Free energy of a spin-1/2 Heisenberg cluster of seven sites

Quantum spins a, b, c, d, e, f, g of size 1/2 have H = ΣJ S·S′ = a·c + c·d + c·e + c·f + c·g + 3 (a·e + a·f + b·e + b·f + d·f). With ħ and Boltzmann's constant 1, bound F = −T ln Z at T = 1.

Bounds are rounded outwards (lower ones down, upper ones up), and the gaps between them come from the printed numbers.

There are 2⁷ = 128 states. With X = S(S + 1) = 3/4, the means mₙ of Hⁿ over them are m₁ = 0, m₂ = ΣJ²XX′/3 = (5×(3/4)² + 5×9×(3/4)²)/3 = 75/8 and, with three triangles, ace, acf and cdf, m₃ = (2/3)ΣΠ(JX) − ΣJ³XX′/6 = (2/3)(3×81/64) − (315/4)/6 = −339/32. Exact integer traces give the next ones as 7263/32, −10545/16, 1005441/128, −4568697/128.

Adding angular momenta, c·(a + d + e + f + g) ≥ −7/4, 3 e·(a + b) ≥ −3 and 3 f·(a + b + d) ≥ −15/4, so H ≥ −17/2. Parallel spins give the ceiling 5.

Z/128 is the mean over the spectrum of φ(x) = exp(−x), whose derivatives alternate in sign. A Gauss, Radau or Lobatto rule replaces the spectrum by a few weighted nodes with the same first K moments. It fixes none, one or both of those two ends as nodes, and the others are the roots of an orthogonal polynomial. By Hermite's remainder it overestimates Z if it has a node at −17/2, and otherwise underestimates it.
K = 2: Radau gives (75/653) φ(−17/2) + (578/653) φ(75/68) ≈ 564.5 + 0.3, so F ≥ −11.189.
   Radau gives (8/11) φ(−15/8) + (3/11) φ(5) ≈ 4.742 + 0.002, so F ≤ −6.408.
K = 3: Lobatto gives 0.056968 φ(−17/2) + 0.7461 φ(−0.6708) + 0.1969 φ(5) ≈ 279.98 + 1.46 + 0.001, so F ≥ −10.492.
   Gauss, from the roots of 200x² + 226x − 1875, gives 0.40927 φ(−3.6786) + 0.5907 φ(2.549) ≈ 16.20 + 0.05, so F ≤ −7.640.
K = 4: Radau, from the roots of 170464x² − 176156x − 1191357, gives 0.03222 φ(−17/2) + 0.5259 φ(−2.177) + 0.4419 φ(3.210) ≈ 158.4 + 4.6 + 0.02, so F ≥ −9.946.
   Radau, from the roots of 68080x² + 293860x − 231507, gives 0.2251 φ(−4.997) + 0.6365 φ(0.6805) + 0.1384 φ(5) ≈ 33.31 + 0.32 + 0.0009, so F ≤ −8.367.
K = 5: Lobatto, from the roots of x² + 2.3015x − 4.7520, gives 0.018747 φ(−17/2) + 0.31694 φ(−3.6158) + 0.5470 φ(1.314) + 0.1173 φ(5) ≈ 92.14 + 11.78 + 0.15 + 0.0008, so F ≥ −9.498.
   Gauss, from the roots of x³ + 2.3860x² − 21.514x − 11.775, gives 0.14476 φ(−5.7640) + 0.5655 φ(−0.5236) + 0.2897 φ(3.902) ≈ 46.12 + 0.95 + 0.01, so F ≤ −8.703.
K = 6: Radau, from the roots of x³ + 0.025615x² − 19.075x + 4.7216, gives 0.012644 φ(−17/2) + 0.21773 φ(−4.499) + 0.54434 φ(0.2484) + 0.22529 φ(4.225) ≈ 62.14 + 19.58 + 0.42 + 0.003, so F ≥ −9.261.
   Radau, from the roots of x³ + 6.2927x² − 4.6507x − 25.060, gives 0.090210 φ(−6.4082) + 0.39679 φ(−1.921) + 0.41325 φ(2.036) + 0.099746 φ(5) ≈ 54.74 + 2.71 + 0.05 + 0.0007, so F ≤ −8.903.

Twenty traces took <0.01 s. Gaps are relative to −T ln 128 − F, which is 4.15 at the last row's midpoint, and some odd K are skipped.
K | F ≥ | F ≤ | gap
6 | −9.261 | −8.903 | 8.6%
7 | −9.090 | −8.962 | 3.1%
8 | −9.028 | −8.986 | 1.0%
9 | −9.006 | −8.993 | 0.31%
10 | −8.9997 | −8.9963 | 0.082%
12 | −8.99760 | −8.99738 | 0.0053%
14 | −8.9974601 | −8.9974507 | 0.00023%
15 | −8.9974534 | −8.9974520 | 3.4×10⁻⁵%
For the lower bound at K = 6, the bond-by-bond floor −15 gives −11.486, and the floor −7.49 from a certified diagonalization gives −9.097.

The susceptibility has χT = tr M²e^(−H/T)/Z, with M = ΣSᶻ. The same rules bound that trace, on the spectrum weighted by M², and it is divided by the opposite bound on Z. The mean of M² over all states is ΣX/3 = 7/4, that of M²H is (2/9)ΣJXX′ = 5/2, and higher powers of H give 601/32, 5525/128, 50335/128, 194485/256. With K = 12:
T | F ≥ | F ≤ | χT ≥ | χT ≤
4 | −20.656 | −20.655 | 1.215 | 1.216
2 | −12.169 | −12.168 | 0.880 | 0.881
1 | −8.998 | −8.997 | 0.584 | 0.585
1/2 | −8.00 | −7.97 | 0.35 | 0.41
1/4 | −7.94 | −7.62 | 0.05 | 1.40